Proving Temple's hypothesis for ¹A′, ³A′ and ³A″ in LiH₂³⁺ (isosceles triangle with apex angle 120°, R = 0.8 bohr)

Two electrons move in the continuum around fixed nuclei: Li and H(2) are each a distance R from H(1), at an angle of 120°, where R = 0.8. In atomic units Ĥ = h₁ + h₂ + 1/r₁₂, with h = −∇²/2 − 3/r_Li − 1/r_H(1) − 1/r_H(2). Energies omit the nuclear repulsion, 1/0.8 + 3/0.8 + 3/1.386 ≈ 7.165. The point group is Cs, with Li at (0.42, 0, 0), H(1) at (−0.33, −0.26, 0) and H(2) at (−0.94, 0.26, 0). In each of the sectors ¹A′ (totally symmetric), ³A′ and ³A″ (transforming like z), the levels are E₀ ≤ E₁ ≤ …, with each multiplet counted once. How much repulsion must a bound on E₁ keep for Temple's inequality to bound E₀?

Bounds are rounded outwards (lower ones and ρ down, upper ones up). Gaps and widths come from the printed numbers, and the gaps are rounded up.

For a normalized ψ of K symmetrized correlated Gaussians, λ = ⟨Ĥ⟩ is an upper bound and r = (Ĥ − λ)ψ is the residual. If λ < ρ ≤ E₁, then (Ĥ − E₀)(Ĥ − ρ) ≥ 0, which gives Temple's E₀ ≥ λ − ‖r‖²/(ρ − λ). Even with half its kinetic energy, h is certified to stay above −11.4. So with T the electrons' kinetic energy and any s > 0, Ĥ + c ≥ (T + s)/2 for c = 22.8 + s/2. Dividing the product by Ĥ + c discounts the residual's short wavelengths, and gives the weighted bound E₀ ≥ λ − μ(ρ + c)/(ρ − λ) for a certified μ ≥ 2⟨r|(T + s)⁻¹|r⟩. Both norms are rounded up far enough to cover the rounding of λ.

The states of h below −1 are counted by the eigenvalues above 1 of its Birman–Schwinger kernel. Expanding that in 1518 Sturmians, with a bound on the rest, shows that eigenvalue number 15 is at most 0.935, so there are only 14: 10×a′ + 4×a″. Gaussian orbitals |i⟩ approximate those, and 9×a′ + 4×a″ more, marked °, allow for correlation. Bounds on their residuals prove h ≥ Σ eᵢ|i⟩⟨i| − 1(1 − P), where P projects on all 27. These are the main ones used below, with their radius about the centre of charge, their mean inverse distance from each kind of centre (which shows where they sit) and their e:

orbital | √⟨r²⟩ | ⟨1/r_Li⟩ | ⟨1/r_H(1)⟩ | ⟨1/r_H(2)⟩ | e
1a′ | 0.659 | 2.95 | 1.39 | 0.79 | −6.544
2a′ | 1.08 | 1.15 | 1.48 | 1.43 | −3.500
3a′ | 1.35 | 0.93 | 0.96 | 0.77 | −2.571
1a″ | 1.38 | 0.93 | 0.86 | 0.69 | −2.489
4a′ | 1.9 | 0.87 | 0.67 | 0.50 | −2.147
5a′ | 2.0 | 0.69 | 0.69 | 0.80 | −1.590
2a″ | 2.2 | 0.55 | 0.55 | 0.57 | −1.405
3a″ | 2.4 | 0.50 | 0.50 | 0.45 | −1.295
9a′ | 3.1 | 0.46 | 0.46 | 0.40 | −1.219
4a″ | 3.1 | 0.46 | 0.44 | 0.38 | −1.196
11a′° | 2.4 | 0.67 | 0.80 | 0.73 | −0.757
12a′° | 2.4 | 0.90 | 0.73 | 0.62 | −0.497
19a′° | 1.0 | 3.15 | 1.43 | 1.47 | 2.482

Without repulsion a configuration has its bare energy, the sum of its e. A state with an electron outside P is only known to lie above −6.544 − 1 = −7.544, a ceiling on every bound from these orbitals. Bazley's projection restores part of the repulsion: by Cauchy–Schwarz, 1/r₁₂ is at least the operator that is (Q r₁₂ Q)⁻¹ on a set Q of configurations and 0 elsewhere, so that replacement lowers every level. A bound is set either by an eigenvalue of the matrix inside Q or by something left outside. Q starts from the lowest two configurations. Each later step adds the lowest one outside if that holds the bound down, and otherwise the one that gains most at that step. The first few give a certificate: with their bare energies D on a diagonal and a rounded matrix M ≥ Q r₁₂ Q, completing squares in D + M⁻¹ − x leaves as many negative ones as there are eigenvalues below x. That is done with the exact M⁻¹ and shown rounded, without terms under 0.0005, and rounding M and x can leave it a little below the table's row for the same configurations. The conclusions use each table's last row, and not these short certificates. Each table also shows how far below λ the two bounds on E₀ fall with that ρ, rounded up.

¹A′ has 19·20/2 (a′⊗a′) + 8·9/2 (a″⊗a″) = 226 configurations. With K = 256 (56 s), λ = −11.3689525, ‖r‖² = 0.337, s = 5, c = 25.3 and μ = 3.01×10⁻⁶.

added to Q | its bare energy | ρ set by | ρ | ρ − λ | Temple gap | weighted gap
nothing |  | 1a′ 2a′ | −10.044 | 1.3249525 | 0.255 | 0.0000347
(1a′)² | −6.544 − 6.544 = −13.088 | 1a′ 2a′ | −10.044 | 1.3249525 | 0.255 | 0.0000347
1a′ 2a′ | −6.544 − 3.500 = −10.044 | Q's matrix | −9.164 | 2.2049525 | 0.153 | 0.0000221
1a′ 5a′ | −6.544 − 1.590 = −8.134 | Q's matrix | −9.140 | 2.2289525 | 0.152 | 0.0000219
1a′ 19a′° | −6.544 + 2.482 = −4.062 | Q's matrix | −9.122 | 2.2469525 | 0.150 | 0.0000217
1a′ 11a′° | −6.544 − 0.757 = −7.301 | 1a′ 3a′ | −9.115 | 2.2539525 | 0.150 | 0.0000217
1a′ 3a′ | −6.544 − 2.571 = −9.115 | Q's matrix | −9.097 | 2.2719525 | 0.149 | 0.0000215
all 226 |  | Q's matrix | −9.014 | 2.3549525 | 0.144 | 0.0000209

Dropping the repulsion already gives ρ > λ. For the first three, with x = −9.141:

rows of M | rows of M⁻¹, to four decimals | diagonal of D + M⁻¹ − x
0.731  −0.151  −0.039 | 1.4107  0.1929  0.0535 | −2.5363
−0.151  1.184  −0.288 | 0.1929  0.9006  0.1292 | −0.0024
−0.039  −0.288  2.066 | 0.0535  0.1292  0.5030 | 1.5100

The quadratic form is about −2.536(v₁ − 0.076v₂ − 0.021v₃)² + 1.511(v₃ + 0.088v₂)² + 0.0005v₂². Outside Q nothing is below 1a′ 3a′ at −9.115, so E₁ ≥ −9.141, against the table's −9.140.

³A′ has 19·18/2 (a′⊗a′) + 8·7/2 (a″⊗a″) = 199 configurations. With K = 256 (54 s), λ = −9.219958, ‖r‖² = 0.398, s = 5, c = 25.3 and μ = 1.37×10⁻⁵.

added to Q | its bare energy | ρ set by | ρ | ρ − λ | Temple gap | weighted gap
nothing |  | 1a′ 3a′ | −9.115 | 0.104958 | 3.80 | 0.002113
1a′ 2a′ | −6.544 − 3.500 = −10.044 | 1a′ 3a′ | −9.115 | 0.104958 | 3.80 | 0.002113
1a′ 3a′ | −6.544 − 2.571 = −9.115 | 1a′ 4a′ | −8.691 | 0.528958 | 0.753 | 0.000431
1a′ 4a′ | −6.544 − 2.147 = −8.691 | Q's matrix | −8.420 | 0.799958 | 0.498 | 0.000290
1a′ 9a′ | −6.544 − 1.219 = −7.763 | Q's matrix | −8.406 | 0.813958 | 0.489 | 0.000285
1a′ 12a′° | −6.544 − 0.497 = −7.041 | Q's matrix | −8.398 | 0.821958 | 0.485 | 0.000282
3a′ 4a′ | −2.571 − 2.147 = −4.718 | Q's matrix | −8.392 | 0.827958 | 0.481 | 0.000280
all 199 |  | Q's matrix | −8.347 | 0.872958 | 0.456 | 0.000267

Dropping the repulsion already gives ρ > λ. For the first three, with x = −8.421:

rows of M | rows of M⁻¹, to four decimals | diagonal of D + M⁻¹ − x
1.362  −0.045  −0.097 | 0.7379  0.0225  0.0411 | −0.8851
−0.045  1.441  0.020 | 0.0225  0.6948  −0.0068 | 0.0008
−0.097  0.020  1.731 | 0.0411  −0.0068  0.5801 | 0.3101

The quadratic form is about −0.885(v₁ − 0.025v₂ − 0.046v₃)² + 0.312(v₃ − 0.018v₂)² + 0.0012v₂². Outside Q nothing is below 1a′ 5a′ at −8.134, so E₁ ≥ −8.421, against the table's −8.420.

³A″ has 19·8 (a′⊗a″) = 152 configurations. With K = 256 (95 s), λ = −8.261123, ‖r‖² = 0.430, s = 5, c = 25.3 and μ = 1.80×10⁻⁵.

added to Q | its bare energy | ρ set by | ρ | ρ − λ | Temple gap | weighted gap
nothing |  | 1a′ 2a″ | −7.949 | 0.312123 | 1.38 | 0.001001
1a′ 1a″ | −6.544 − 2.489 = −9.033 | 1a′ 2a″ | −7.949 | 0.312123 | 1.38 | 0.001001
1a′ 2a″ | −6.544 − 1.405 = −7.949 | 1a′ 3a″ | −7.839 | 0.422123 | 1.02 | 0.000745
1a′ 3a″ | −6.544 − 1.295 = −7.839 | 1a′ 4a″ | −7.740 | 0.521123 | 0.826 | 0.000607
1a′ 4a″ | −6.544 − 1.196 = −7.740 | ceiling | −7.544 | 0.717123 | 0.600 | 0.000446

Dropping the repulsion already gives ρ > λ. For the first three, with x = −7.494:

rows of M | rows of M⁻¹, to four decimals | diagonal of D + M⁻¹ − x
1.453  −0.155  0.011 | 0.6934  0.0483  −0.0030 | −0.8456
−0.155  2.225  −0.012 | 0.0483  0.4528  0.0021 | −0.0022
0.011  −0.012  2.365 | −0.0030  0.0021  0.4229 | 0.0779

The quadratic form is about −0.846(v₁ − 0.057v₂ + 0.004v₃)² + 0.0779(v₃ + 0.024v₂)² + 0.0005v₂². Outside Q nothing is below 1a′ 4a″ at −7.740, so E₁ ≥ −7.74.

Below, E₀ is enclosed by λ and the smallest gap. Separate Ritz calculations bound E₁ from above. The width of E₀'s enclosure is given relative to the ionization energy (the ion's ground energy, from a separate trial function, less this level's upper bound: −6.541 + 11.368 = 4.827 for ¹A′, −6.541 + 9.219 = 2.678 for ³A′, −6.541 + 8.261 = 1.720 for ³A″).

sector | leading configurations of E₀ → E₁ (uncertified) | E₀ | width | E₁ | E₁ − E₀
¹A′ | (1a′)² (97%) → 1a′ 2a′ (93%) | [−11.3689734, −11.3689525] | 0.00043% | [−9.014, −8.953] | [2.354, 2.416]
³A′ | 1a′ 2a′ (98%) → 1a′ 3a′ (97%) | [−9.220225, −9.219958] | 0.010% | [−8.347, −8.331] | [0.872, 0.890]
³A″ | 1a′ 1a″ (96%) → not identified | [−8.261569, −8.261123] | 0.026% | [−7.544, −7.422] | [0.717, 0.840]

The second Ritz value of ψ's Gaussians, −8.252 in ³A′, is above E₁ and would be a false ρ. The lowest triplet is ³A′, as the same methods give ³A″ ≥ −8.261569.